Choosing operators to bound an ionization energy: 6 electrons in 5 orbitals of oxamide with its O6–C4–N5–H9 dihedral at 0°

Oxamide (C₂H₄N₂O₂, SMILES NC(=O)C(N)=O, with its heavy atoms numbered from the left), with its O6–C4–N5–H9 dihedral at 0°. Bond lengths in Å: N1–C2, C4–N5 1.34; C2–O3, C4–O6 1.21. We keep 6 electrons in 5 localized RHF/6-31G orbitals, and freeze the other 40. Filled in the mean field: 1 = π(C4–O6), 2 = π(C2–O3), 3 = p(N5). Empty: 4 = π*(N5–C4–O6), 5 = π*(N1–C2–O3).

Let a_p and b_p remove an up and a down electron from orbital p, and E_pq = a_p†a_q + b_p†b_q. Then H = Σ h_pq E_pq + ½ Σ (pq|rs) (E_pq E_rs − δ_qr E_ps) is defined by these rounded integrals, with h_pq = h_qp and (pq|rs) = (qp|rs) = (rs|pq). Any others are set to zero. That can drop small repulsion integrals, apart from their mean field, which we add to h. With that and the rounding, this H is only a model of the active space. Energies are in millihartree.
h11 = −2028, h22 = −1902, h33 = −2009, h44 = −1720, h55 = −1443, h12 = −23, h13 = −91, h14 = 51, h15 = −9, h23 = −19, h24 = 20, h25 = −29, h34 = 29, h35 = −6, h45 = −62
(11|11) = 602, (11|22) = 181, (11|33) = 270, (11|44) = 487, (11|55) = 216, (22|22) = 602, (22|33) = 201, (22|44) = 216, (22|55) = 487, (33|33) = 587, (33|44) = 381, (33|55) = 207, (44|44) = 530, (44|55) = 251, (55|55) = 530
(13|13) = 12, (14|14) = 135, (15|15) = 3, (24|24) = 3, (25|25) = 135, (34|34) = 73, (35|35) = 2, (45|45) = 3
(11|12) = −5, (11|13) = −15, (11|14) = 107, (11|15) = 26, (11|23) = 6, (11|24) = −18, (11|25) = −28, (11|34) = −73, (11|35) = 4, (11|45) = −2, (22|12) = −5, (22|13) = 11, (22|14) = −28, (22|15) = −18, (22|23) = −9, (22|24) = 26, (22|25) = 107, (22|34) = −9, (22|35) = −14, (22|45) = −2, (33|12) = 4, (33|13) = 2, (33|14) = −57, (33|15) = 6, (33|23) = −2, (33|24) = −11, (33|25) = −11, (33|34) = 99, (33|35) = 19, (33|45) = −2, (44|12) = 4, (44|13) = 17, (44|14) = −25, (44|15) = 19, (44|23) = 6, (44|24) = −19, (44|25) = −32, (44|34) = −52, (44|35) = 9, (44|45) = −12, (55|12) = 4, (55|13) = 13, (55|14) = −32, (55|15) = −19, (55|24) = 19, (55|25) = −25, (55|34) = −20, (55|35) = −13, (55|45) = −12
(12|13) = 2, (12|14) = −9, (12|25) = −9, (13|14) = −36, (13|25) = −3, (13|34) = −12, (13|45) = −4, (14|15) = 6, (14|25) = 4, (14|34) = −2, (14|35) = −4, (14|45) = 10, (15|24) = −2, (15|34) = −4, (23|25) = −8, (23|34) = −4, (24|25) = 6, (24|34) = 3, (25|34) = 8, (25|35) = −2, (25|45) = 10, (34|35) = 4, (34|45) = 5

Let E₁ be the lowest energy of this finite-basis H for 6 electrons with total spin 0 (sector 1), and E₂ that for 5 electrons with total spin 1/2 (sector 2), in the same orbitals. To bound E₂ − E₁ we need both energies from both sides. ⟨H⟩ is linear in the moments γ_pq = ⟨E_pq⟩ and Γ(pq|rs) = ⟨E_pq E_rs⟩ − δ_qr γ_ps, the spin-free one- and two-electron reduced density matrices (RDMs). As H is real, we can take the state to be real, with γ_pq = γ_qp and Γ(pq|rs) = Γ(rs|pq) = Γ(qp|sr). Minimizing ⟨H⟩ over all values of the moments that meet a chosen set of necessary conditions is a semidefinite program, and gives a lower bound (the variational 2-RDM method, or bootstrap).

Our operators are the excitations E_pq, the triplet excitations M_pq = √6 b_p†a_q, the singlet pairs S_pq = b_q a_p + b_p a_q, the triplet pairs T_pq = √6 a_q a_p, the hole pairs S† and T†, and c_p = √2 a_p and c†. The square roots only clear fractions. Averaging a state over all directions of its spin leaves γ and Γ unchanged, so we always do so, for trial states too. Then γ and Γ determine the averages of our operators' products. Normal ordering gives
⟨E_pq†E_rs⟩ = δ_pr γ_qs + Γ(qp|rs)
⟨M_pq†M_rs⟩ = 3δ_pr γ_qs − Γ(qp|rs) − 2Γ(qs|rp)
⟨S_pq†S_rs⟩ = Γ(pr|qs) + Γ(ps|qr)
⟨T_pq†T_rs⟩ = Γ(pr|qs) − Γ(ps|qr)

The N-representability conditions that we impose are:
- Sum rules, two for the number of electrons and one for the total spin: in sector 1, Σ γ_pp = 6, Σ_r Γ(pq|rr) = 5γ_pq and Σ_r Γ(pr|rq) = −γ_pq, and in sector 2, Σ γ_pp = 5, Σ_r Γ(pq|rr) = 4γ_pq and Σ Γ(pq|qp) = −4.
- Box bounds: 0 ≤ γ_pp ≤ 2, 0 ≤ Γ(pp|qq) ≤ 4, and any other γ is within ±1 and Γ within ±2.
- ⟨A†A⟩ ≥ 0 for each single operator A above.
- The square O†O has ⟨O†O⟩ ≥ 0 for every real combination O of the operators in a chosen basis, so that their moment matrix ⟨A†B⟩ is positive semidefinite. It has a block for each type of operator, and the constant 1 counts as type E. Complete blocks give the P (S, T), Q (S†, T†) and G (E, M) conditions.

This H is small enough to diagonalize, so we do that first. To make a trial state for each sector, we take the main kets of its exact lowest state, and optimize and round their amplitudes. Each trial state, which we don't normalize, gives an upper bound. In its kets, pq creates the singlet pair a_p†b_q† + a_q†b_p†, pp creates a_p†b_p†, and a lone p creates a_p†.
ψ₁ = 500|11 22 33⟩ − 72|22 33 44⟩ − 71|11 33 55⟩ − 30|11 22 44⟩ − 16|11 25 33⟩ − 16|14 22 33⟩ + 10|33 44 55⟩ − 9|22 33 45⟩ − 8|11 33 45⟩ − 8|13 22 44⟩ − 4|11 22 45⟩ + 4|11 44 55⟩ − 4|13 22 45⟩ − 4|15 22 33⟩ − 3|11 25 34⟩ + 2|14 33 55⟩ + 2|15 24 33⟩ + 2|25 33 44⟩
Its energy is U₁ ≈ −7546.923, and its correlation energy, counted from its first ket, is 44. The orbitals hold 1.96, 1.96, 1.99, 0.05 and 0.04 electrons.

ψ₂ = 100|11 22 3⟩ − 78|22 33 1⟩ − 20|22 33 4⟩ − 17|22 44 3⟩ + 16|11 22 4⟩ − 15|11 55 3⟩ + 12|33 55 1⟩ + 10|22 34 1⟩ + 8|22 44 1⟩ + 6|25 33 1⟩ − 5|11 25 3⟩ − 5|12 33 4⟩ − 5|14 22 3⟩ + 4|11 23 4⟩ + 3|11 22 5⟩ − 3|22 33 5⟩ + 3|33 55 4⟩ + 2|11 34 2⟩ − 2|11 45 3⟩ − 2|11 55 4⟩ − 2|14 33 2⟩ − 2|22 45 3⟩ + 2|33 45 1⟩ − 2|34 55 1⟩ + 2|44 55 3⟩ − |11 25 4⟩ + |25 33 4⟩ − |44 55 1⟩
Its energy is U₂ ≈ −7152.176, and its correlation energy, counted from the determinant of its most occupied natural orbitals, is 78. The orbitals hold 1.55, 1.94, 1.36, 0.10 and 0.05 electrons. We also solve each sector with complete blocks beforehand, and use those bounds and the exact energies to decide when to stop.

Each sector's gap is its U minus its lower bound, a gain is a rise of that bound, and the window on E₂ − E₁ is the sum of the two gaps. We use one basis for both sectors. We start from 25 operators, and add 17 by a quick search in sector 1 that, after each solve, takes the candidate with the highest estimated gain per operator. That gives this basis:
Complete blocks: S†, T†
Block E: E11, E14, E25, E34, E41, E43, E52
Block S: all but S12, S14, S23, S25 and S45
The bounds are then −7551.36 and −7371.9.

At each step we look for single operators or groups of up to three that would rule out either sector's minimizer, and shortlist them by cheap estimates that use the trial states. We try each candidate by solving both sectors again, and keep the one that narrows the window most per operator. Those that we show or work through are picked afterwards: the winner, the best for each sector alone, and a sample that favours the better ones. We give each with the lowest eigenvalue that its block would have at each sector's minimizer. It can gain only where that is negative. Choices are made before rounding, and ties or very near ties are broken arbitrarily. Gains, losses and computed bounds follow from the rounded gaps, so a very small gain or loss shows as zero. Moments, matrix entries, weights and other diagnostics are each rounded from unrounded values, so they can disagree in the last digits, or show as zero when small. Numbers are computed in floating point unless they are called proved. Proved bounds are rounded outwards, and their differences come from the printed numbers. By the minimizer we mean the optimal moments, taken near their analytic centre if they aren't unique.

The dual solution is a certificate: it writes ⟨H⟩ as the bound plus nonnegative terms, such as weighted squares. A term's slack is its value in ψ, so the slacks add up to the gap and show where the bound, or ψ, falls short. In a tight certificate, an operator's square can therefore have a large weight only if the operator nearly annihilates ψ. A certificate's split into squares isn't unique, so squares that we quote in different places can come from different splits.

Step 1. The gaps are 4.44 and 219.7. We try 27 candidates, and show 8.
Sector 2. Terms with most slack, taking at most one from each block: the square of T14† − 0.88 T35† − 0.8 T34† − 0.53 T13† + … with weight 9.0 has 58; the square of S45† + 0.55 S25† + 0.55 S34† + 0.51 S44† + … with weight 13 has 50.
The minimizer in sector 1 has Γ(25|55) = 0.065 (0.01 in ψ₁; coefficient −50 in ⟨H⟩, counting every term with this moment), γ55 = 0.049, Γ(22|55) = 0.01, Γ(25|52) = 0.00 and Γ(55|55) = 0.048. For O = M55 + 0.7 M25,
⟨O†O⟩ = [3γ55 − 3Γ(55|55)] + 0.49[3γ55 − 2Γ(22|55) − Γ(25|52)] − 4.2Γ(25|55) = 0.00 + 0.06 − 0.27 = −0.21, against 0.033 in ψ₁.
add | eigenvalue in sector 1 | in sector 2 | gain in sector 1 | in sector 2
E13 | −0.0034 | −0.47 | 0.15 | 13.8
E54 | −0.00020 | −0.47 | 0.01 | 14.9
M25, M55 | −0.14 | 0.41 | 0.31 | 0.0
S14 | −0.081 | −0.80 | 0.24 | 51.9
S23 | −0.0077 | −0.12 | 0.16 | 1.7
S25 | −0.11 | −0.84 | 0.45 | 47.5
S45 | −0.90 | −0.32 | 0.52 | 5.1
c4, c5 | 0.034 | −0.65 | 0.00 | 51.6
We keep S14, which takes a singlet pair from π(C4–O6) and π*(N5–C4–O6). To see why S14 and S11 go together, note that S14|22 34 1⟩ = −0.5 S11|11 22 3⟩ and S14|14 22 3⟩ = S11|11 22 3⟩. In ψ₂, |22 34 1⟩, |14 22 3⟩ and |11 22 3⟩ have amplitudes 10, −5 and 100, so they cancel in S14 + 0.1 S11. Its square averages to 0.018 in ψ₂, against 0.043 for S14 alone. The new certificate in sector 2 has S14 in the square of S14 − 0.31 S15 + 0.22 S11 − 0.17 S13 + …, with weight 93, and its cross terms with S14 supply 80 of the coefficient 214 of Γ(11|14) in ⟨H⟩.

Step 2. The gaps are 4.20 and 167.8. We try 27 candidates, and show 8.
Sector 1. Slack in each block or other part of the certificate, leaving out any that rounds to zero: E 0.42, S 1.16, S† 1.39, T† 1.23.
The minimizer in sector 2 has Γ(22|45) = 1.33 (0.02 in ψ₂; coefficient −4 in ⟨H⟩), Γ(22|44) = 0.34, Γ(22|55) = 0, Γ(24|42) = −0.18, Γ(24|52) = −0.64 and Γ(25|52) = 0. For O = S25 − 0.9 S24,
⟨O†O⟩ = [Γ(22|55) + Γ(25|52)] + 0.81[Γ(22|44) + Γ(24|42)] − 1.8[Γ(22|45) + Γ(24|52)] = 0.00 + 0.13 − 1.24 = −1.11, against 0.06 in ψ₂.
add | eigenvalue 1 | eigenvalue 2 | gain 1 | gain 2
E31 | −0.000078 | −0.45 | 0.00 | 6.6
E51 | −0.0049 | −0.0036 | 0.19 | 0.0
E54 | −0.00029 | −0.40 | 0.02 | 5.1
E55 | −0.026 | −0.23 | 0.49 | 3.4
M32, M34, M35 | 0.012 | −1.9 | 0.00 | 49.5
M34, M35 | 0.020 | −1.5 | 0.00 | 39.5
S25 | −0.073 | −0.64 | 0.25 | 32.0
S45 | −1.0 | −0.74 | 0.32 | 9.5
We keep S25, which takes a singlet pair from π(C2–O3) and π*(N1–C2–O3). Note that S25|11 25 3⟩ = S22|11 22 3⟩. These kets have amplitudes −5 and 100 in ψ₂, so they cancel in S25 + 0.05 S22. Its square averages to 0.0028 in ψ₂, against 0.015 for S25 alone. The new certificate in sector 2 has S25 in the square of S25 − 0.3 S24 − 0.2 S14 + 0.08 S22 + …, with weight 113, and its cross terms with S25 supply 38 of the coefficient 214 of Γ(22|25) in ⟨H⟩.

Step 3. The gaps are 3.95 and 135.8. We try 28 candidates, and show 7.
Sector 1. Terms with most slack: the square of S44 − 0.38 S24 − 0.25 S34 + 0.15 S11 + … with weight 65 has 0.8; the square of T25† + 0.98 T14† + 0.73 T23† + 0.52 T34† + … with weight 24 has 0.6.
Sector 2. Slack by part: single operators 6, E 6, S 4, S† 56, T† 64.
The minimizer in sector 2 has Γ(22|45) = 0.83 (0.02 in ψ₂; coefficient −4 in ⟨H⟩). For A = S25, B = S24 and C = S12,
⟨A†A⟩ = Γ(22|55) + Γ(25|52) = 0.076
⟨A†B⟩ = Γ(22|45) + Γ(24|52) = 0.176, ⟨B†B⟩ = Γ(22|44) + Γ(24|42) = 0.46
⟨A†C⟩ = Γ(12|25) + Γ(15|22) = 0.14, ⟨B†C⟩ = Γ(12|24) + Γ(14|22) = −0.23, ⟨C†C⟩ = Γ(11|22) + Γ(12|21) = 1.16
So O = A − 0.4B − 0.2C has ⟨O†O⟩ = −0.038, against 0.070 in ψ₂.
add | eigenvalue 1 | eigenvalue 2 | gain 1 | gain 2
E13 | −0.0033 | −0.55 | 0.11 | 12.1
E33 | −0.000085 | −0.21 | 0.01 | 2.8
E35 | −0.0051 | −0.45 | 0.07 | 7.0
M54, M55 | −1.1 | −0.50 | 0.14 | 0.8
S12 | −0.0062 | −0.15 | 0.05 | 3.4
S23 | −0.0065 | −0.17 | 0.15 | 3.0
S45 | −1.1 | −1.3 | 0.39 | 28.9
We keep S45, which takes a singlet pair from π*(N5–C4–O6) and π*(N1–C2–O3). Since S45 takes an electron from the nearly empty π*(N1–C2–O3), it nearly annihilates ψ₂, and its square averages to only 0.0045 there. The new certificate in sector 2 has S45 in the square of S25 + 0.54 S45 + 0.34 S14 − 0.22 S44 + …, with weight 35, and its cross terms with S45 supply −17 of the coefficient −24 of Γ(44|45) in ⟨H⟩.

Step 4. The gaps are 3.56 and 106.9. We try 26 candidates, and show 10.
The minimizer in sector 2 has Γ(22|45) = 1.33 (0.02 in ψ₂; coefficient −4 in ⟨H⟩). For A = S25, B = S24 and C = S23,
⟨A†A⟩ = Γ(22|55) + Γ(25|52) = 0.057
⟨A†B⟩ = Γ(22|45) + Γ(24|52) = 0.143, ⟨B†B⟩ = Γ(22|44) + Γ(24|42) = 0.44
⟨A†C⟩ = Γ(22|35) + Γ(23|52) = 0.12, ⟨B†C⟩ = Γ(22|34) + Γ(23|42) = −0.24, ⟨C†C⟩ = Γ(22|33) + Γ(23|32) = 0.93
So O = A − 0.4B − 0.2C has ⟨O†O⟩ = −0.036, against 0.060 in ψ₂.
add | eigenvalue 1 | eigenvalue 2 | gain 1 | gain 2
1 | −0.00090 | −0.15 | 0.04 | 2.3
E22, E44 | −0.011 | −1.2 | 0.79 | 35.6
E24, E54 | −0.0092 | −1.6 | 0.20 | 32.8
E31 | −0.00012 | −0.54 | 0.01 | 6.7
E42, E45 | −0.0029 | −1.4 | 0.26 | 29.9
E44 | −0.0034 | −1.1 | 0.15 | 18.0
E45 | −0.00018 | −0.79 | 0.02 | 16.9
E51 | −0.0017 | −0.0091 | 0.08 | 0.1
E55 | −0.0092 | −0.21 | 0.37 | 1.3
S23 | −0.010 | −0.15 | 0.21 | 3.1
We keep E22 and E44. Note that E11|11 22 3⟩ = E22|11 22 3⟩. So this ket of ψ₂ is annihilated by E11 − E22. Its square averages to 0.58 in ψ₂, against 2.7 for E11 alone. The new certificate in sector 2 has E22 in the square of E44 − 0.89 E22 − 0.73 E25 + 0.73 E11 − 0.22 E52 + …, with weight 28, and its cross terms with E22 supply 48 of the coefficient 214 of Γ(22|25) in ⟨H⟩.

Step 5. The gaps are 2.773 and 71.3. We try 26 candidates, and show 7.
Sector 1. Slack by part: single operators 0.01, E 0.40, S 0.77, S† 1.17, T† 0.42.
Sector 1. Terms with most slack: the square of S13† + 0.74 S12† − 0.64 S14† − 0.55 S25† + … with weight 25 has 0.5; the square of S55 − 0.4 S44 − 0.38 S15 − 0.18 S35 + … with weight 46 has 0.35.
Sector 2. The off-diagonal moments that lower the minimizer's energy most, relative to ψ₂, are γ45 = 0.54 (0.02 in ψ₂; coefficient −124 in ⟨H⟩), Γ(24|55) = −0.82 (0.00 in ψ₂; coefficient 38 in ⟨H⟩), Γ(14|14) = −0.34 (−0.19 in ψ₂; coefficient 135 in ⟨H⟩) and Γ(11|24) = 0.38 (−0.09 in ψ₂; coefficient −36 in ⟨H⟩).
The minimizer in sector 2 has Γ(25|54) = 0.76 (0.00 in ψ₂; coefficient 20 in ⟨H⟩), γ55 = 0.30, Γ(25|52) = 0.02 and Γ(45|54) = −0.19. For O = E45 − 0.9 E25,
⟨O†O⟩ = [γ55 + Γ(45|54)] + 0.81[γ55 + Γ(25|52)] − 1.8Γ(25|54) = 0.11 + 0.26 − 1.37 = −1.00, against 0.10 in ψ₂.
add | eigenvalue 1 | eigenvalue 2 | gain 1 | gain 2
E15 | −0.0064 | −0.32 | 0.131 | 3.6
E24, E51 | −0.034 | −0.26 | 0.569 | 9.3
E24, E55 | −0.011 | −0.78 | 0.349 | 26.5
E32 | −0.00061 | −0.22 | 0.059 | 2.4
E45 | −0.000041 | −0.81 | 0.005 | 20.1
E51 | −0.0011 | −0.12 | 0.058 | 3.0
M44, M55 | −0.025 | 0.12 | 0.219 | 0.0
We keep E45, which moves an electron from π*(N1–C2–O3) to π*(N5–C4–O6). Since E45 takes an electron from the nearly empty π*(N1–C2–O3), it nearly annihilates ψ₂, and its square averages to only 0.053 there. The new certificate in sector 2 has E45 in the square of E45 − 0.55 E25 − 0.54 E44 − 0.16 E22 + …, with weight 23, and its cross terms with E45 supply −25 of the coefficient −124 of γ45 in ⟨H⟩.

Step 6. The gaps are 2.768 and 51.2. We try 26 candidates, and show 9.
Sector 2. Slack by part: single operators 4, E 16, S 5, S† 13, T† 13.
Sector 2. Terms with most slack: the square of E25 + 0.75 E22 − 0.65 E45 − 0.55 E44 + … with weight 22 has 11; the square of S11† + 0.58 S33† − 0.36 S25† + 0.31 S44† + … with weight 54 has 6.
The minimizer in sector 2 has Γ(22|45) = 0.80 (0.02 in ψ₂; coefficient −4 in ⟨H⟩) and Γ(25|54) = 0.20 (0.00 in ψ₂; coefficient 20 in ⟨H⟩). For A = E25, B = E45, C = E13 and D = E22,
⟨A†A⟩ = γ55 + Γ(25|52) = 0.328
⟨A†B⟩ = Γ(25|54) = 0.197, ⟨B†B⟩ = γ55 + Γ(45|54) = 0.510
⟨A†C⟩ = Γ(13|52) = 0.176, ⟨B†C⟩ = Γ(13|54) = 0.134, ⟨C†C⟩ = γ33 + Γ(13|31) = 0.470
⟨A†D⟩ = γ25 + Γ(22|25) = −0.108, ⟨B†D⟩ = Γ(22|45) = 0.801, ⟨C†D⟩ = Γ(13|22) = 0.585, ⟨D†D⟩ = γ22 + Γ(22|22) = 2.59
So O = A − 0.9B − 0.7C + 0.5D has ⟨O†O⟩ = −0.052, against 0.50 in ψ₂.
add | eigenvalue 1 | eigenvalue 2 | gain 1 | gain 2
E13 | −0.0036 | −0.12 | 0.091 | 0.8
E15, E42 | −0.033 | −0.29 | 0.589 | 5.7
E23 | −0.000009 | −0.16 | 0.001 | 1.2
E24 | −0.0094 | −0.30 | 0.219 | 5.9
E33 | −0.00084 | −0.11 | 0.047 | 1.3
E54 | −0.00045 | −0.18 | 0.022 | 4.7
E55 | −0.0012 | −0.23 | 0.060 | 8.7
M54, M55 | 0.0037 | −1.0 | 0.000 | 12.2
S23 | −0.011 | −0.083 | 0.252 | 1.3
We keep E55, which counts the electrons in π*(N1–C2–O3). The sum E22 + E55 counts the electrons in π(C2–O3) and π*(N1–C2–O3) together, and that number fluctuates much less than its parts: its variance is 0.0057 in ψ₂, against 0.094 for E55 alone. The new certificate in sector 2 has E55 in the square of E44 − 0.63 E55 + 0.56 E11 − 0.53 E22 + …, with weight 47.

Step 7. The gaps are 2.708 and 42.5. We try 25 candidates, and show 9.
Sector 2. Off the diagonal, the energy is lowered most by γ45 = 0.25 (0.02 in ψ₂; coefficient −124 in ⟨H⟩), Γ(14|14) = −0.37 (−0.19 in ψ₂; coefficient 135 in ⟨H⟩) and Γ(11|14) = −0.17 (−0.12 in ψ₂; coefficient 214 in ⟨H⟩).
The minimizer in sector 2 has Γ(15|43) = −0.23 (0.00 in ψ₂; coefficient −8 in ⟨H⟩), Γ(15|51) = −0.15 (−0.04 in ψ₂; coefficient 3 in ⟨H⟩), γ44 = 0.15, γ55 = 0.18 and Γ(34|43) = 0.06. For O = E15 + 0.7 E34,
⟨O†O⟩ = [γ55 + Γ(15|51)] + 0.49[γ44 + Γ(34|43)] + 1.4Γ(15|43) = 0.030 + 0.103 − 0.322 = −0.189, against 0.043 in ψ₂.
add | eigenvalue 1 | eigenvalue 2 | gain 1 | gain 2
E13 | −0.0035 | −0.041 | 0.108 | 0.3
E15 | −0.0082 | −0.21 | 0.171 | 3.4
E15, E42 | −0.032 | −0.23 | 0.654 | 4.6
E21 | −0.000093 | −0.19 | 0.006 | 1.5
E24 | −0.011 | −0.31 | 0.301 | 6.4
E35 | −0.013 | −0.28 | 0.339 | 5.1
E54 | −0.00028 | −0.20 | 0.022 | 8.0
M54, M55 | 0.0035 | −0.42 | 0.000 | 6.9
T24, T25 | 0.0024 | −0.78 | 0.000 | 10.2
We keep E54, which moves an electron from π*(N5–C4–O6) to π*(N1–C2–O3). The new certificate in sector 2 has E54 in the square of E55 − 0.96 E44 + 0.94 E25 − 0.78 E54 + …, with weight 24, and its cross terms with E54 supply −38 of the coefficient −124 of γ45 in ⟨H⟩.

Step 8. The gaps are 2.686 and 34.5. We try 24 candidates, and show 6.
Sector 1. Off the diagonal, the energy is lowered most by Γ(33|34) = −0.009 (0.000 in ψ₁; coefficient 198 in ⟨H⟩), Γ(25|25) = −0.288 (−0.277 in ψ₁; coefficient 135 in ⟨H⟩) and Γ(22|25) = −0.068 (−0.062 in ψ₁; coefficient 214 in ⟨H⟩).
Sector 2. Slack by part: single operators 3.4, E 8.9, S 4.8, S† 8.7, T† 8.7.
Sector 2. Terms with most slack: the square of E44 − 0.92 E55 − 0.81 E25 − 0.73 E22 + … with weight 30 has 6; the square of T13† + 0.65 T34† + 0.43 T14† + 0.14 T12† + … with weight 18 has 3.8; the square of S11† + 0.35 S14† + 0.26 S23† + 0.23 S44† + … with weight 67 has 3.3.
The minimizer in sector 2 has γ55 = 0.148 (0.05 in ψ₂), Γ(22|22) = 1.62 (1.93 in ψ₂), γ22 = 1.779, Γ(22|55) = 0.011 and Γ(55|55) = 0.069. For O = E55 + 0.8 E22 − 1.6,
⟨O†O⟩ = [γ55 + Γ(55|55)] + 0.64[γ22 + Γ(22|22)] + 2.56 + 1.6Γ(22|55) − 3.2γ55 − 2.56γ22 = 0.217 + 2.175 + 2.560 + 0.018 − 0.474 − 4.554 = −0.058, against 0.0077 in ψ₂.
add | eigenvalue 1 | eigenvalue 2 | gain 1 | gain 2
1 | −0.00019 | −0.054 | 0.017 | 8.1
E12 | −0.00013 | −0.14 | 0.014 | 0.9
E21 | −0.000076 | −0.13 | 0.006 | 0.6
E24, E35 | −0.016 | −0.34 | 0.694 | 7.5
E32 | −0.0012 | −0.11 | 0.080 | 0.7
E33 | −0.00026 | −0.19 | 0.017 | 8.1
We keep the constant.

Step 9. The gaps are 2.669 and 26.35. We try 22 candidates, and show 10.
The minimizer in sector 2 has Γ(23|54) = 0.26 (0.00 in ψ₂; coefficient 0 in ⟨H⟩), Γ(24|53) = −0.25 (0.00 in ψ₂; coefficient 0 in ⟨H⟩), Γ(22|55) = 0.01, Γ(25|52) = 0.01, Γ(33|44) = 0.11 and Γ(34|43) = −0.01. For O = T25 − 0.9 T34,
⟨O†O⟩ = [Γ(22|55) − Γ(25|52)] + 0.81[Γ(33|44) − Γ(34|43)] − 1.8[Γ(23|54) − Γ(24|53)] = 0.00 + 0.10 − 0.92 = −0.82, against 0.11 in ψ₂.
add | eigenvalue 1 | eigenvalue 2 | gain 1 | gain 2
E12 | −0.00012 | −0.16 | 0.014 | 1.25
E15, E24, E35 | −0.016 | −0.49 | 0.923 | 7.36
E15, E42 | −0.032 | −0.18 | 0.701 | 4.06
E24 | −0.011 | −0.18 | 0.336 | 4.09
E24, E35 | −0.016 | −0.33 | 0.718 | 5.55
E42 | −0.0019 | −0.0037 | 0.178 | 0.32
E51 | −0.00062 | −0.0083 | 0.045 | 1.24
S12 | −0.0054 | −0.012 | 0.089 | 0.38
S23 | −0.010 | −0.020 | 0.228 | 0.39
T25, T34 | 0.0081 | −0.46 | 0.000 | 1.30
We keep E24, which moves an electron from π*(N5–C4–O6) to π(C2–O3). The new certificate in sector 2 has E24 in the square of E24 + 0.73 E22 − 0.08 E11 − 1.12 + …, with weight 45, and its cross terms with E24 supply −7.1 of the coefficient −36 of Γ(11|24) in ⟨H⟩.

Step 10. The gaps are 2.333 and 22.26. We try 21 candidates, and show 10.
Sector 2. Slack by part: single operators 1.8, E 4.1, S 3.7, S† 6.4, T† 6.3.
Sector 2. Terms with most slack: the square of T15† + 0.86 T35† − 0.72 T14† − 0.58 T34† + … with weight 4.0 has 2.6; the square of E25 + 0.93 E22 + 0.81 E55 − 1.24 + … with weight 54 has 2.1.
Sector 2. Off the diagonal, the energy is lowered most by Γ(14|14) = −0.30 (−0.19 in ψ₂; coefficient 135 in ⟨H⟩), Γ(25|25) = −0.36 (−0.29 in ψ₂; coefficient 135 in ⟨H⟩), Γ(33|34) = −0.17 (−0.13 in ψ₂; coefficient 198 in ⟨H⟩) and Γ(22|25) = −0.144 (−0.111 in ψ₂; coefficient 214 in ⟨H⟩).
The minimizer in sector 2 has Γ(15|53) = 0.08 (−0.01 in ψ₂; coefficient 0 in ⟨H⟩), γ55 = 0.09, Γ(15|51) = −0.09 and Γ(35|53) = −0.09. For O = E15 − E35,
⟨O†O⟩ = [γ55 + Γ(15|51)] + [γ55 + Γ(35|53)] − 2Γ(15|53) = 0.000 + 0.000 − 0.160 = −0.160, against 0.053 in ψ₂.
add | eigenvalue 1 | eigenvalue 2 | gain 1 | gain 2
E12 | −0.000077 | −0.0054 | 0.010 | 0.21
E15 | −0.0067 | −0.071 | 0.265 | 1.82
E15, E35 | −0.015 | −0.12 | 0.587 | 3.27
E23 | −0.00022 | −0.028 | 0.023 | 0.53
E32 | −0.0031 | −0.0028 | 0.207 | 0.17
E35 | −0.014 | −0.081 | 0.382 | 1.46
E53 | −0.0025 | −0.011 | 0.159 | 0.92
M25, M41, M52 | −0.031 | 0.015 | 0.322 | 0.00
M44, M55 | −0.017 | −0.0022 | 0.115 | 0.00
S23 | −0.0084 | −0.019 | 0.177 | 0.48
We keep E15, which moves an electron from π*(N1–C2–O3) to π(C4–O6).

Step 11. The gaps are 2.068 and 20.44. We try 20 candidates, and show 6.
Sector 1. Terms with most slack: the square of S13† + 0.65 S12† − 0.48 S14† − 0.36 S25† + … with weight 26 has 0.40; the square of S55 + 0.67 S25 − 0.43 S44 − 0.39 S15 + … with weight 26 has 0.22; the square of E25 + 0.86 E34 + 0.67 E14 − 0.23 E44 + … with weight 87 has 0.22.
The minimizer in sector 2 has Γ(15|53) = 0.040 (−0.01 in ψ₂; coefficient 0 in ⟨H⟩), Γ(35|53) = −0.091 (−0.04 in ψ₂; coefficient 2 in ⟨H⟩), γ55 = 0.091 and Γ(15|51) = −0.07. For O = E35 − 0.7 E15,
⟨O†O⟩ = [γ55 + Γ(35|53)] + 0.49[γ55 + Γ(15|51)] − 1.4Γ(15|53) = 0.000 + 0.010 − 0.056 = −0.046, against 0.039 in ψ₂.
add | eigenvalue 1 | eigenvalue 2 | gain 1 | gain 2
E31 | −0.0063 | −0.056 | 0.094 | 0.58
E35 | −0.013 | −0.073 | 0.322 | 1.45
E51 | −0.014 | −0.012 | 0.179 | 0.45
E53 | −0.0028 | −0.0078 | 0.157 | 0.80
M22, M32, M44 | −0.020 | −0.0018 | 0.111 | 0.00
S12 | −0.0028 | −0.017 | 0.051 | 0.39
We keep E35, which moves an electron from π*(N1–C2–O3) to p(N5).

Step 12. The gaps are 1.746 and 18.99. We try 19 candidates, and show 6.
The minimizer in sector 1 has Γ(15|24) = 0.214 (0.02 in ψ₁; coefficient −4 in ⟨H⟩), γ11 = 1.96, γ44 = 0.053, Γ(15|51) = −0.03 and Γ(24|42) = −0.041. For O = E24 − 0.1 E51,
⟨O†O⟩ = [γ44 + Γ(24|42)] + 0.01[γ11 + Γ(15|51)] − 0.2Γ(15|24) = 0.0120 + 0.0193 − 0.0428 = −0.0115, against 0.018 in ψ₁.
add | eigenvalue 1 | eigenvalue 2 | gain 1 | gain 2
E21 | −0.00084 | −0.021 | 0.031 | 0.58
E51 | −0.014 | −0.010 | 0.260 | 0.42
M14, M25, M52 | −0.026 | 0.0021 | 0.081 | 0.00
M44, M45 | 0.0083 | −0.057 | 0.000 | 0.21
S12, S23 | −0.0036 | −0.023 | 0.098 | 0.56
S23 | −0.0012 | −0.0088 | 0.037 | 0.21
We keep E51, which moves an electron from π(C4–O6) to π*(N1–C2–O3).

Step 13. The gaps are 1.486 and 18.57. We try 18 candidates, and show 9.
Sector 1. Terms with most slack: the square of E25 + 0.98 E34 + 0.63 E22 − 0.74 + … with weight 53 has 0.27; the square of T14† + 0.63 T25† + 0.6 T34† + 0.19 T24† + … with weight 67 has 0.15.
The minimizer in sector 1 has Γ(15|24) = 0.17 (0.02 in ψ₁; coefficient −4 in ⟨H⟩). For A = M14, B = M41 and C = M52,
⟨A†A⟩ = 3γ44 − 2Γ(11|44) − Γ(14|41) = 0.128
⟨A†B⟩ = −3Γ(14|14) = 0.843, ⟨B†B⟩ = 3γ11 − 2Γ(11|44) − Γ(14|41) = 5.83
⟨A†C⟩ = −Γ(14|25) − 2Γ(15|24) = −0.32, ⟨B†C⟩ = −2Γ(12|54) − Γ(14|52) = −0.02, ⟨C†C⟩ = 3γ22 − 2Γ(22|55) − Γ(25|52) = 5.85
So O = A − 0.14B + 0.05C has ⟨O†O⟩ = −0.011, against 0.016 in ψ₁.
add | eigenvalue 1 | eigenvalue 2 | gain 1 | gain 2
E12 | −0.0027 | −0.0089 | 0.045 | 0.11
E21 | −0.00060 | −0.019 | 0.019 | 0.37
E23 | −0.00013 | −0.0050 | 0.005 | 0.33
E31 | −0.0057 | −0.064 | 0.038 | 0.58
E32 | −0.0041 | −0.0080 | 0.032 | 0.17
E42 | −0.0047 | −0.00087 | 0.198 | 0.03
M14, M41, M52 | −0.011 | 0.053 | 0.074 | 0.00
M34, M43 | −0.0012 | 0.063 | 0.004 | 0.00
S23 | −0.00084 | −0.0095 | 0.025 | 0.22
We keep E31, which moves an electron from π(C4–O6) to p(N5).

Step 14. The gaps are 1.448 and 17.99. We try 17 candidates, and show 7.
The minimizer in sector 2 has Γ(44|44) = 0.09 (0.04 in ψ₂) and γ45 = 0.037 (0.020 in ψ₂; coefficient −124 in ⟨H⟩). For A = M44, B = M45 and C = M22,
⟨A†A⟩ = 3γ44 − 3Γ(44|44) = 0.01
⟨A†B⟩ = 3γ45 − 3Γ(44|45) = 0.12, ⟨B†B⟩ = 3γ55 − 2Γ(44|55) − Γ(45|54) = 0.16
⟨A†C⟩ = −Γ(22|44) − 2Γ(24|42) = 0.06, ⟨B†C⟩ = −Γ(22|45) − 2Γ(24|52) = 0.00, ⟨C†C⟩ = 3γ22 − 3Γ(22|22) = 0.11
So O = A − 0.5B − 0.3C has ⟨O†O⟩ = −0.10, against 0.18 in ψ₂.
add | eigenvalue 1 | eigenvalue 2 | gain 1 | gain 2
E12, E32 | −0.0030 | −0.055 | 0.102 | 0.71
E32 | −0.00067 | −0.020 | 0.021 | 0.32
E42 | −0.0053 | −0.00038 | 0.219 | 0.03
M13, M22, M31 | −0.0025 | 0.11 | 0.010 | 0.00
M22, M44, M45 | 0.0068 | −0.068 | 0.000 | 0.42
M25, M41, M52 | −0.017 | 0.0008 | 0.209 | 0.00
S12 | −0.0031 | −0.013 | 0.035 | 0.28
We keep E12 and E32.

Step 15. The gaps are 1.346 and 17.28. We try 15 candidates, and show 7.
The minimizer in sector 2 has Γ(15|51) = −0.066 (−0.040 in ψ₂; coefficient 3 in ⟨H⟩) and Γ(15|53) = 0.004 (−0.012 in ψ₂; coefficient 0 in ⟨H⟩). For A = S15, B = S35 and C = S12,
⟨A†A⟩ = Γ(11|55) + Γ(15|51) = 0.0151
⟨A†B⟩ = Γ(13|55) + Γ(15|53) = 0.0202, ⟨B†B⟩ = Γ(33|55) + Γ(35|53) = 0.031
⟨A†C⟩ = Γ(11|25) + Γ(12|51) = −0.107, ⟨B†C⟩ = Γ(13|25) + Γ(15|23) = −0.010, ⟨C†C⟩ = Γ(11|22) + Γ(12|21) = 1.45
So O = A − 0.6B + 0.07C has ⟨O†O⟩ = −0.0050, against 0.039 in ψ₂.
add | eigenvalue 1 | eigenvalue 2 | gain 1 | gain 2
E21 | −0.00071 | −0.012 | 0.022 | 0.22
E23 | −0.00033 | −0.0040 | 0.007 | 0.28
E42 | −0.0041 | −0.00025 | 0.180 | 0.02
E53 | −0.00080 | −0.0013 | 0.044 | 0.17
M25, M41, M52 | −0.015 | 0.0003 | 0.169 | 0.00
M44, M45, M55 | 0.0062 | −0.067 | 0.000 | 0.51
S12 | −0.0025 | −0.010 | 0.030 | 0.28
We keep S12, which takes a singlet pair from π(C4–O6) and π(C2–O3).

Step 16. The gaps are 1.316 and 17.00. We try 14 candidates, and show 10.
Sector 1. Slack by part: E 0.49, S 0.28, S† 0.26, T† 0.29.
The minimizer in sector 1 has Γ(12|23) = −0.0098 (−0.0070 in ψ₁; coefficient 0 in ⟨H⟩) and Γ(13|13) = 0.0185 (0.0173 in ψ₁; coefficient 12 in ⟨H⟩). For A = M31, B = M22 and C = M13,
⟨A†A⟩ = 3γ11 − 2Γ(11|33) − Γ(13|31) = 0.0239
⟨A†B⟩ = −2Γ(12|23) − Γ(13|22) = 0.0025, ⟨B†B⟩ = 3γ22 − 3Γ(22|22) = 0.0064
⟨A†C⟩ = −3Γ(13|13) = −0.0555, ⟨B†C⟩ = −2Γ(12|23) − Γ(13|22) = 0.0025, ⟨C†C⟩ = 3γ33 − 2Γ(11|33) − Γ(13|31) = 0.132
So O = A − 0.5B + 0.4C has ⟨O†O⟩ = −0.0013, against 0.0030 in ψ₁.
add | eigenvalue 1 | eigenvalue 2 | gain 1 | gain 2
E13 | −0.0021 | −0.0027 | 0.046 | 0.11
E21 | −0.00091 | −0.015 | 0.026 | 0.20
E23 | −0.00031 | −0.0049 | 0.008 | 0.30
E42 | −0.0041 | −0.00030 | 0.162 | 0.02
E53 | −0.00076 | −0.0014 | 0.042 | 0.17
M12, M13, M31 | −0.0012 | 1.2 | 0.006 | 0.00
M13, M22, M31 | −0.0010 | 0.095 | 0.002 | 0.00
M14, M41, M52 | −0.0082 | 0.052 | 0.050 | 0.00
M22, M44, M45 | 0.0035 | −0.064 | 0.000 | 0.43
S23 | −0.0014 | −0.0065 | 0.035 | 0.20
We keep E23, which moves an electron from p(N5) to π(C2–O3). The new certificate in sector 2 has E23 in the square of E55 + 0.99 E22 + 0.23 E25 − 0.18 E23 − 1.64 + …, with weight 75, and its cross terms with E23 supply −6.3 of the coefficient −16 of Γ(23|52) in ⟨H⟩.

Step 17. The gaps are 1.308 and 16.70. We try 13 candidates, and show 9.
The minimizer in sector 2 has Γ(14|41) = 0.026 (−0.02 in ψ₂; coefficient 135 in ⟨H⟩), Γ(11|44) = 0.026 (0.06 in ψ₂), Γ(11|45) = 0.053 (0.020 in ψ₂; coefficient −4 in ⟨H⟩), Γ(11|55) = 0.08, Γ(14|51) = −0.044 and Γ(15|51) = −0.07. For O = T14 − 0.5 T15,
⟨O†O⟩ = [Γ(11|44) − Γ(14|41)] + 0.25[Γ(11|55) − Γ(15|51)] − [Γ(11|45) − Γ(14|51)] = 0.000 + 0.038 − 0.097 = −0.059, against 0.080 in ψ₂.
add | eigenvalue 1 | eigenvalue 2 | gain 1 | gain 2
E13 | −0.0019 | −0.0050 | 0.054 | 0.19
E21 | −0.00046 | −0.016 | 0.020 | 0.13
E42 | −0.0039 | −0.00038 | 0.164 | 0.01
M14, M41, M52 | −0.0084 | 0.054 | 0.052 | 0.00
M25, M41, M52 | −0.013 | 0.0031 | 0.154 | 0.00
M44, M45 | 0.0086 | −0.047 | 0.000 | 0.17
M44, M45, M55 | 0.0045 | −0.062 | 0.000 | 0.55
S23 | −0.0013 | −0.0043 | 0.033 | 0.12
T14, T15 | 0.023 | −0.048 | 0.000 | 0.47
We keep E13, which moves an electron from p(N5) to π(C4–O6).

Step 18. The gaps are 1.254 and 16.51. We try 12 candidates, and show 7.
Sector 2. Terms with most slack: the square of T14† − 0.72 T13† + 0.67 T34† + 0.31 T24† + … with weight 14 has 2.1; the square of S15 − 0.83 S24 + 0.53 S25 − 0.51 S34 + … with weight 17 has 1.8; the square of E25 + 0.89 E22 + 0.72 E55 − 1.25 + … with weight 65 has 1.4.
The minimizer in sector 2 has Γ(44|44) = 0.088 (0.04 in ψ₂), γ45 = 0.038 (0.020 in ψ₂; coefficient −124 in ⟨H⟩), γ44 = 0.089, γ55 = 0.09, Γ(44|45) = −0.003, Γ(44|55) = 0.06 and Γ(45|54) = −0.04. For O = M44 − 0.5 M45,
⟨O†O⟩ = [3γ44 − 3Γ(44|44)] + 0.25[3γ55 − 2Γ(44|55) − Γ(45|54)] − [3γ45 − 3Γ(44|45)] = 0.003 + 0.048 − 0.123 = −0.072, against 0.18 in ψ₂.
add | eigenvalue 1 | eigenvalue 2 | gain 1 | gain 2
E42 | −0.0035 | −0.00039 | 0.171 | 0.01
E53 | −0.00089 | −0.00068 | 0.074 | 0.10
M13, M22, M31 | −0.0011 | 0.10 | 0.003 | 0.00
M22, M25, M34 | −0.00041 | 0.041 | 0.001 | 0.00
M44, M45 | 0.0094 | −0.058 | 0.000 | 0.34
M44, M45, M55 | 0.0053 | −0.070 | 0.000 | 0.68
T14, T15 | 0.023 | −0.045 | 0.000 | 0.47
We keep T14 and T15. The new certificate in sector 2 has T15 in the square of T14 − 0.33 T15, with weight 21.

Step 19. The gaps are 1.254 and 16.04. We try 20 candidates, and show 9.
Sector 2. Slack by part: single operators 0.2, E 4.1, S 3.5, S† 3.6, T 1.6, T† 3.0.
Sector 2. Off the diagonal, the energy is lowered most by Γ(25|25) = −0.36 (−0.29 in ψ₂; coefficient 135 in ⟨H⟩), Γ(14|14) = −0.26 (−0.19 in ψ₂; coefficient 135 in ⟨H⟩) and Γ(33|34) = −0.17 (−0.13 in ψ₂; coefficient 198 in ⟨H⟩).
The minimizer in sector 2 has Γ(14|41) = 0.02 (−0.02 in ψ₂; coefficient 135 in ⟨H⟩) and Γ(11|44) = 0.032 (0.062 in ψ₂). For A = T14, B = T12 and C = T13,
⟨A†A⟩ = Γ(11|44) − Γ(14|41) = 0.0153
⟨A†B⟩ = Γ(11|24) − Γ(12|41) = −0.225, ⟨B†B⟩ = Γ(11|22) − Γ(12|21) = 4.52
⟨A†C⟩ = Γ(11|34) − Γ(13|41) = 0.130, ⟨B†C⟩ = Γ(11|23) − Γ(12|31) = 0.02, ⟨C†C⟩ = Γ(11|33) − Γ(13|31) = 2.84
So O = A + 0.05B − 0.05C has ⟨O†O⟩ = −0.0019, against 0.068 in ψ₂.
add | eigenvalue 1 | eigenvalue 2 | gain 1 | gain 2
E21 | −0.00066 | −0.010 | 0.028 | 0.08
E42 | −0.0035 | −0.00082 | 0.171 | 0.04
E53 | −0.00089 | −0.00063 | 0.074 | 0.08
M22, M44, M55 | 0.0012 | −0.042 | 0.000 | 0.19
T12, T13 | 0.023 | −0.010 | 0.000 | 0.20
T13, T34, T35 | 0.020 | −0.017 | 0.000 | 0.20
T24 | 0.023 | −0.00035 | 0.000 | 0.00
T34 | 0.021 | −0.000019 | 0.000 | 0.00
T35 | 0.023 | −0.00046 | 0.000 | 0.01
We keep E42, which moves an electron from π(C2–O3) to π*(N5–C4–O6).

Step 20. The gaps are 1.083 and 16.00. We try 19 candidates, and show 9.
The minimizer in sector 2 has Γ(44|44) = 0.08 (0.04 in ψ₂) and Γ(22|44) = 0.11 (0.19 in ψ₂). For A = M44, B = M22 and C = M45,
⟨A†A⟩ = 3γ44 − 3Γ(44|44) = 0.016
⟨A†B⟩ = −Γ(22|44) − 2Γ(24|42) = 0.046, ⟨B†B⟩ = 3γ22 − 3Γ(22|22) = 0.07
⟨A†C⟩ = 3γ45 − 3Γ(44|45) = 0.065, ⟨B†C⟩ = −Γ(22|45) − 2Γ(24|52) = −0.01, ⟨C†C⟩ = 3γ55 − 2Γ(44|55) − Γ(45|54) = 0.17
So O = A − 0.5B − 0.4C has ⟨O†O⟩ = −0.041, against 0.18 in ψ₂.
add | eigenvalue 1 | eigenvalue 2 | gain 1 | gain 2
E53 | −0.00087 | −0.00059 | 0.078 | 0.08
M11, M22, M25 | −0.0022 | 0.026 | 0.009 | 0.00
M14, M41, M52 | −0.0059 | 0.055 | 0.026 | 0.00
M22, M44, M45 | 0.0051 | −0.029 | 0.000 | 0.21
M22, M44, M55 | 0.0004 | −0.045 | 0.000 | 0.22
M44, M45, M55 | 0.010 | −0.039 | 0.000 | 0.30
S23 | −0.00026 | −0.0036 | 0.008 | 0.08
T35 | 0.022 | −0.00045 | 0.000 | 0.01
T45 | 0.023 | −0.00055 | 0.000 | 0.01
We keep E53, which moves an electron from p(N5) to π*(N1–C2–O3).

With 23 operators added, the gaps are 1.005 and 15.92. We stop here to keep the program small. Complete blocks would leave 0.558 and 6.53.

The sum-of-squares certificate for the conditions that we chose, rounded to rational numbers and verified in exact arithmetic, proves E₁ ≥ −7547.929. These are some of its main squares:
weight | operator | slack
235 | E25 + 0.14 E52 + 0.13 E22 − 0.09 E44 + … | 0.05
183 | E14 + 0.26 E34 − 0.16 E31 + 0.18 + … | 0.07
97 | S11† + 0.68 S14† − 0.14 S13† + 0.13 S44† + … | 0.03
82 | S22† + 0.51 S25† + 0.13 S55† + 0.09 S24† + … | 0.02
Note that E25|11 33 55⟩ = E52|11 22 33⟩. These kets have amplitudes −71 and 500 in ψ₁, so they cancel in E25 + 0.14 E52. Its square averages to 0.0049 in ψ₁, against 0.044 for E25 alone.

The sum-of-squares certificate for the conditions that we chose, rounded to rational numbers and verified in exact arithmetic, proves E₂ ≥ −7168.10. These are some of its main squares:
weight | operator | slack
103 | E55 + 0.95 E22 + 0.45 E45 − 2.17 + … | 0.7
91 | E14 + 0.51 E34 + 0.44 E11 − 0.7 + … | 0.9
82 | S11† + 0.44 S14† − 0.26 S13† + 0.11 S44† + … | 0.6
55 | E11 + 0.68 E44 − 0.63 E34 − 1.59 + … | 0.5

With the trial states, we have proved −7547.93 ≤ E₁ ≤ −7546.92 and −7168.10 ≤ E₂ ≤ −7152.17, and so 378.82 ≤ E₂ − E₁ ≤ 395.76. In particular, sector 1 is the lower. This holds for this rounded H, and is not a bound for the real molecule. Our earlier diagonalization gave E₂ − E₁ ≈ 394.00.